Casimir bounds for a Heisenberg magnet on an infinite decorated chain of three sites per cell

Site i has spin sᵢ and spin vector Sᵢ (ħ = 1). H is the sum of h over all shifts of the site numbers by multiples of 3. Enclose the ground-state energy per cell, e₀, for
  (a) h = S₁·S₂ + S₂·S₃ + 3S₂·S₄ + S₃·S₅ + S₃·S₆, with all spins 1/2
  (b) h = 3S₁·S₂ + S₂·S₃ + S₂·S₄ + 3S₃·S₅ + S₃·S₆, with all spins 3/2
  (c) h = 4S₁·S₂ + 4S₂·S₃ + 4S₂·S₄ + S₃·S₅ + S₃·S₆, with all spins 1/2

Bounds are rounded outwards (lower ones down, upper ones up). Percentages come from the rounded numbers as printed.

(a) Giving each term its own lowest eigenvalue, e₀ ≥ −21/4. Larger blocks can do better, and the addition of angular momenta solves some of them. Translates of a term count as the same term.

If the spins of two groups of sites add up to p ≥ q, the scalar product of their spin vectors is at least −q(p + 1). Allowing stars (a site with some of its neighbours), write h as the sum of the left sides in
  2S₄·S₂ ≥ −2·(1/2)·(3/2) = −3/2
  (1/2)S₄·(S₂ + S₅) ≥ −(1/2)·(1/2)·2 = −1/2
  (1/2)S₅·(S₃ + S₄ + S₆ + S₇) ≥ −(1/2)·(1/2)·3 = −3/4
  (1/2)S₆·(S₃ + S₅ + S₈ + S₉) ≥ −3/4
The shared terms add up: 2 + 1/2 + 1/2 = 3 for S₂·S₄; 1/2 + 1/2 = 1 for S₁·S₂, S₃·S₅, S₂·S₃; (1/2)·2 = 1 for S₃·S₆. So e₀ ≥ −7/2 = −3.5.

Over all pairs of a group with total spin S, Σ Sᵢ·Sⱼ = [S(S+1) − Σ sᵢ(sᵢ+1)]/2. Allowing fully connected groups, write h as the sum of the left sides in
  2S₄·S₂ ≥ −3/2
  S₄·(S₂ + S₅) ≥ −(1/2)·2 = −1
  S₃·S₅ + S₃·S₆ + S₅·S₆ ≥ (3/4 − 3·(3/4))/2 = −3/4
Here 2 + 1 = 3 for S₂·S₄. So e₀ ≥ −13/4 = −3.25. Allowing bipartite blocks (two groups with every bond between them) gains nothing.

For an upper bound, take the state, repeated every six sites, with
  the singlets S₂·S₄ = S₃·S₆ = S₅·S₇ = −3/4
A bond between separate factors of the state gives ⟨Sᵢᶻ⟩⟨Sⱼᶻ⟩. Two cells give e₀ ≤ [3·(−3/4) − 3/4 + 3·(−3/4)]/2 = −21/8 = −2.625.

Hence −3.25 ≤ e₀ ≤ −2.625, a gap of 24% of the trial energy's depth below the spectrum's mean (at 0). A ring of 12 sites gives −2.811 (uncertified).

(b) Term by term, e₀ ≥ −135/4.

Allowing stars, write h as the sum of the left sides in
  (1/2)S₁·S₂ ≥ −(1/2)·(3/2)·(5/2) = −15/8
  (3/2)S₅·(S₃ + S₄) ≥ −(3/2)·(3/2)·4 = −9
  (1/2)S₅·(S₃ + S₄ + S₇) ≥ −(1/2)·(3/2)·(11/2) = −33/8
  (1/2)S₅·(S₃ + S₄ + S₆ + S₇) ≥ −(1/2)·(3/2)·7 = −21/4
  (1/2)S₆·(S₃ + S₅ + S₈ + S₉) ≥ −21/4
Here 1/2 + 3/2 + 1/2 + 1/2 = 3 for S₁·S₂; 3/2 + 1/2 + 1/2 + 1/2 = 3 for S₃·S₅; 1/2 + 1/2 = 1 for S₂·S₄, S₂·S₃; (1/2)·2 = 1 for S₃·S₆. So e₀ ≥ −51/2 = −25.5.

Allowing fully connected groups, write h as the sum of the left sides in
  S₁·S₂ ≥ −(3/2)·(5/2) = −15/4
  S₅·(S₃ + S₄) ≥ −(3/2)·4 = −6
  S₅·(S₃ + S₄ + S₇) ≥ −(3/2)·(11/2) = −33/4
  S₃·S₅ + S₃·S₆ + S₅·S₆ ≥ (3/4 − 3·(15/4))/2 = −21/4
Here 1 + 1 + 1 = 3 for S₁·S₂, S₃·S₅. So e₀ ≥ −93/4 = −23.25. Allowing bipartite blocks gains nothing.

For an upper bound, take the state, repeated every three sites, with
  S₃ + S₄ (spin 3) and S₅ coupled to spin 3/2 up, with scalar product −6 and ⟨S₃ᶻ⟩ = ⟨S₄ᶻ⟩ = 6/5, ⟨S₅ᶻ⟩ = −9/10
In a group of sites at its largest spin p, Sᵢ acts as sᵢ/p times the group's spin, and an inner bond gives sᵢsⱼ. The moments follow from a rule: if spins p and q are coupled to total spin S with Sᶻ = S, the first has the mean z component [S(S+1) + p(p+1) − q(q+1)]/(2S + 2). This gives ⟨h⟩ = 3·(−3) + (−9/10)·(6/5) + (−9/10)·(6/5) + 3·(−3) + (6/5)·(6/5) = −18.72.

Hence −23.25 ≤ e₀ ≤ −18.72, a gap of 24% of the trial energy's depth below the spectrum's mean (at 0).

(c) Term by term, e₀ ≥ −21/2.

Allowing stars, write h as the sum of the left sides in
  (1/2)S₄·(S₂ + S₅) ≥ −1/2
  3S₂·(S₁ + S₃ + S₄) ≥ −3·(1/2)·(5/2) = −15/4
  (1/2)S₅·(S₃ + S₄ + S₆ + S₇) ≥ −(1/2)·(1/2)·3 = −3/4
  (1/2)S₆·(S₃ + S₅ + S₈ + S₉) ≥ −3/4
Here 1/2 + 3 + 1/2 = 4 for S₂·S₄, S₁·S₂; 3 + 1/2 + 1/2 = 4 for S₂·S₃; 1/2 + 1/2 = 1 for S₃·S₅; (1/2)·2 = 1 for S₃·S₆. So e₀ ≥ −23/4 = −5.75.

Allowing fully connected groups, write h as the sum of the left sides in
  S₄·(S₂ + S₅) ≥ −1
  3S₂·(S₁ + S₃ + S₄) ≥ −15/4
  S₃·S₅ + S₃·S₆ + S₅·S₆ ≥ (3/4 − 3·(3/4))/2 = −3/4
Here 1 + 3 = 4 for S₂·S₄, S₁·S₂; 3 + 1 = 4 for S₂·S₃. So e₀ ≥ −11/2 = −5.5. Allowing bipartite blocks gains nothing.

For an upper bound, take the state, repeated every three sites, with
  S₃ + S₄ (spin 1) and S₂ coupled to spin 1/2 up, with scalar product −1 and ⟨S₂ᶻ⟩ = −1/6, ⟨S₃ᶻ⟩ = ⟨S₄ᶻ⟩ = 1/3
This gives ⟨h⟩ = 4·(1/3)·(−1/6) + 4·(−1/2) + 4·(−1/2) + (1/3)·(−1/6) + (1/3)·(1/3) = −25/6 ≤ −4.1666.

Hence −5.5 ≤ e₀ ≤ −4.1666, a gap of 32% of the trial energy's depth below the spectrum's mean (at 0). A ring of 12 sites gives −4.789.